Heat-bath dynamics of the paths of a 3-state Markov chain

A doubly infinite sequence of the letters a, b, c is a stationary Markov chain, whose transition matrix is [[3,2,1], [2,2,2], [2,2,2]]/6. At rate 1 each site is redrawn given all the others. Bound the generator's gap Δ in equilibrium.

All bounds are rounded outwards (lower ones down, upper ones up). The percentage width comes from the printed bounds, as does the percentage after “at least”, which is rounded down.

Minus the generator is H = Σhᵢ, with projectors hᵢ = 1 − (conditional average over site i). In each context, with a dot for that site, the odds of a:b:c are
9:4:2 in a·a
3:2:1 in a·b
3:4:2 in a·c
3:2:2 in b·a c·a
1:1:1 in b·b c·b
1:2:2 in b·c c·c

Path coupling gives Δ ≥ κ if a one-site difference between two copies always heals faster, by κ, than it spreads. The difference heals at rate 1, and spreads at the total variation by which it shifts a neighbour's law. When the site beyond is a, b, c, that is:
difference | left | right | worst total
a/b | 1/10, 2/21, 2/21 | 6/35, 1/6, 8/45 | 5/18
a/c | 4/15, 8/35, 8/35 | 6/35, 1/6, 8/45 | 4/9
b/c | 1/6, 2/15, 2/15 | 0, 0, 0 | 1/6
So κ = 1 − 4/9 = 5/9.

On 2 free sites (in parentheses) between fixed ones, the slowest blocks of H are
a(aa,ab,ac,ba,bb,bc,ca,cb,cc)b: [[81,−30,−15,−24,0,0,−12,0,0], [−45,105,−15,0,−30,0,0,−15,0], [−45,−30,135,0,0,−40,0,0,−20], [−54,0,0,126,−30,−30,−12,0,0], [0,−45,0,−30,120,−30,0,−15,0], [0,0,−30,−30,−30,110,0,0,−20], [−54,0,0,−24,0,0,138,−30,−30], [0,−45,0,0,−30,0,−30,135,−30], [0,0,−30,0,0,−40,−30,−30,130]]/90, characteristic polynomial x(x − 1)²(x − 2)⁴(45x² − 90x + 43), eigenvalues 0, (15 − √10)/15, 1 (×2), (15 + √10)/15, 2 (×4)
a(aa,ab,ac,ba,bb,bc,ca,cb,cc)c: [[96,−40,−20,−24,0,0,−12,0,0], [−30,95,−20,0,−30,0,0,−15,0], [−30,−40,130,0,0,−40,0,0,−20], [−54,0,0,138,−36,−36,−12,0,0], [0,−45,0,−18,114,−36,0,−15,0], [0,0,−30,−18,−36,104,0,0,−20], [−54,0,0,−24,0,0,150,−36,−36], [0,−45,0,0,−30,0,−18,129,−36], [0,0,−30,0,0,−40,−18,−36,124]]/90, characteristic polynomial x(x − 1)²(x − 2)⁴(675x² − 1350x + 646), eigenvalues 0, (45 − √87)/45, 1 (×2), (45 + √87)/45, 2 (×4)

A short certificate, checked exactly, is M = {h₁,h₂} + ΣᵢΣ_P aᵢ(P) Pᵢ ≥ 0, where h = ΣP, with one projector P for each context:
context | a₁, a₂ | 1 − Σa
a·a, a·b | 0.22, 0.18 | 0.6
a·c | 0.25, 0.15 | 0.6
b·a | 0.2, 0.2 | 0.6
b·b, c·b | 0.18, 0.22 | 0.6
b·c | 0.15, 0.25 | 0.6
c·a, c·c | 0.19, 0.21 | 0.6
The anticommutators have total weight 1 at distance 1, as in H², and farther terms commute and have products ≥ 0. So the translates of M add up to at most H² − 0.6H, and Δ ≥ 0.6.

The transfer matrix on a, b, c is [[3,2,1], [2,2,2], [2,2,2]]/6. From x(6x − 1)(x − 1) = 0 its top eigenvalue is 1, with left vector (6, 5, 4) and right (1, 1, 1). So P(aa) = 1/5, P(ab) = 2/15, P(ac) = 1/15, P(ba) = 1/9, P(bb) = 1/9, P(bc) = 1/9, P(ca) = 4/45, P(cb) = 4/45, P(cc) = 4/45.

Upper bounds. A test function Σₓe^(ikx)uₓ gives Δ ≤ f/S, its Dirichlet form over its variance, per site. Below, [w] is 1 where the string w occurs and 0 elsewhere. For u = [a] − [c] at k = 0, f sums probability × rate × |change|² over one direction of each move that contributes: (c→b)b 4/45 × 1/3 × 1; a(b→a)a 2/45 × 3/5 × 1; a(b→a)b 2/45 × 1/2 × 1; a(b→a)c 2/45 × 1/3 × 1; a(c→a)a 1/45 × 3/5 × 4; a(c→a)b 1/45 × 1/2 × 4; a(c→a)c 1/45 × 1/3 × 4; a(c→b)a 1/45 × 4/15 × 1; a(c→b)c 1/45 × 4/9 × 1; b(b→a)a 1/27 × 3/7 × 1; b(b→a)b 1/27 × 1/3 × 1; b(b→a)c 1/27 × 1/5 × 1; b(c→a)a 1/27 × 3/7 × 4; b(c→a)b 1/27 × 1/3 × 4; b(c→a)c 1/27 × 1/5 × 4; b(c→b)a 1/27 × 2/7 × 1; b(c→b)c 1/27 × 2/5 × 1; c(b→a)a 4/135 × 3/7 × 1; c(b→a)b 4/135 × 1/3 × 1; c(b→a)c 4/135 × 1/5 × 1; c(c→a)a 4/135 × 3/7 × 4; c(c→a)b 4/135 × 1/3 × 4; c(c→a)c 4/135 × 1/5 × 4; c(c→b)a 4/135 × 2/7 × 1; c(c→b)c 4/135 × 2/5 × 1. S is the Fourier sum of the covariances at all distances. The best few distinct bounds from each length of string, with k the best multiple of π/2 or π/3 for each u:
u | mean | covariance at distance 0, 1, … | k | S | f | Δ ≤
[a] | 2/5 | 6/25, 1/25, 1/150 | 0 | 42/125 | 47/210 | 0.667
[c] | 4/15 | 44/225, 4/225, 2/675 | 0 | 268/1125 | 1061/5670 | 0.786
[a] − [b] | 1/15 | 164/225, 14/225, 7/675 | 0 | 988/1125 | 0.6984 | 0.796
[a] − [c] | 2/15 | 146/225, 26/225, 13/675 | 0 | 1042/1125 | 0.6029 | 0.651
[aa] | 1/5 | 4/25, 3/50, 1/100 | 0 | 38/125 | 859/3150 | 0.898
[cc] | 4/45 | 164/2025, 44/2025, 4/2025 | 0 | 436/3375 | 716/4725 | 895/763
[aaa] | 1/10 | 9/100, 1/25, 3/200 | 0 | 103/500 | 1489/6300 | 1.15
[aab] | 1/15 | 14/225, −1/225, −1/225 | π/3 | 89/1395 | 0.1025 | 1.61
Optimizing u on 2, 3, 4, 5 sites (6, 18, 54, 162 parameters, 0.1 s) gives Δ ≤ 0.641347, 0.641300, 0.641298, 0.641298 at k = 0.

Lower bounds. Let εₘ be the least nonzero level of m consecutive terms with the worst fixed boundary. Terms more than 1 apart commute, so their products are ≥ 0, and ‖h‖ ≤ 1. Squaring the block and adding its translates, as Knabe did, then gives Δ ≥ (mεₘ − 1)/(m − 1). Gosset and Mozgunov's weights j(m + 1 − j) on the terms give (25/18)(ε₃ − 3/10) at m = 3. More flexibly, a semidefinite program makes Σᵢⱼhᵢhⱼ/(m − |i − j|) − γΣhᵢ/m + Y⊗1 − 1⊗Y ≥ 0 on the block, where Y acts on the excited states of m − 1 terms, within each class of strings that they connect. Over all translates Y cancels and only distant products are missing, so H² ≥ γH and Δ ≥ γ.
m | largest matrix | εₘ ≥ | that boundary | Knabe | Gosset–Mozgunov | unknowns in Y | γ | seconds
2 | 9 | 0.7891 | a…b | 0.5782 | 0.5782 | 27 | 0.64033 | 0.05
3 | 27 | 0.7250 | a…b | 47/80 | 0.590 | 324 | 0.641249 | 0.09
4 | 81 | 0.6951 | a…b | 0.593 | 0.589 | – | not run | 0.02
5 | 243 | 0.6788 | a…b | 0.5985 | 0.586 | – | not run | 0.2

What mattered at m = 3. Each version of that inequality is limited by a worst block state (uncertified), whose products at distance 0, 1, … add up to about the best γ, in units of its energy. With Y = 0 it has 26, 50, 24% of its energy on successive terms, whereas Y forces equal shares.
version | % of its energy in the leading contexts | products by distance | γ
Y = 0 | a·b: 26, a·a: 21, b·b: 15, a·c: 12, the rest: 26 | 1.000, −0.412, ≈0 | 0.5876
no products beyond distance 1 | a·a: 17, b·a: 15, a·b: 14, c·a: 12, the rest: 42 | 1.000, −0.359 | 0.64057
full | a·a: 16, b·a: 15, a·b: 14, c·a: 12, the rest: 43 | 1.000, −0.359, 0.0001 | 0.641249

So 0.641249 ≤ Δ ≤ 0.641298, a width of 0.0076% of the upper bound. The level ε₅ exceeds Δ by at least 5.8%.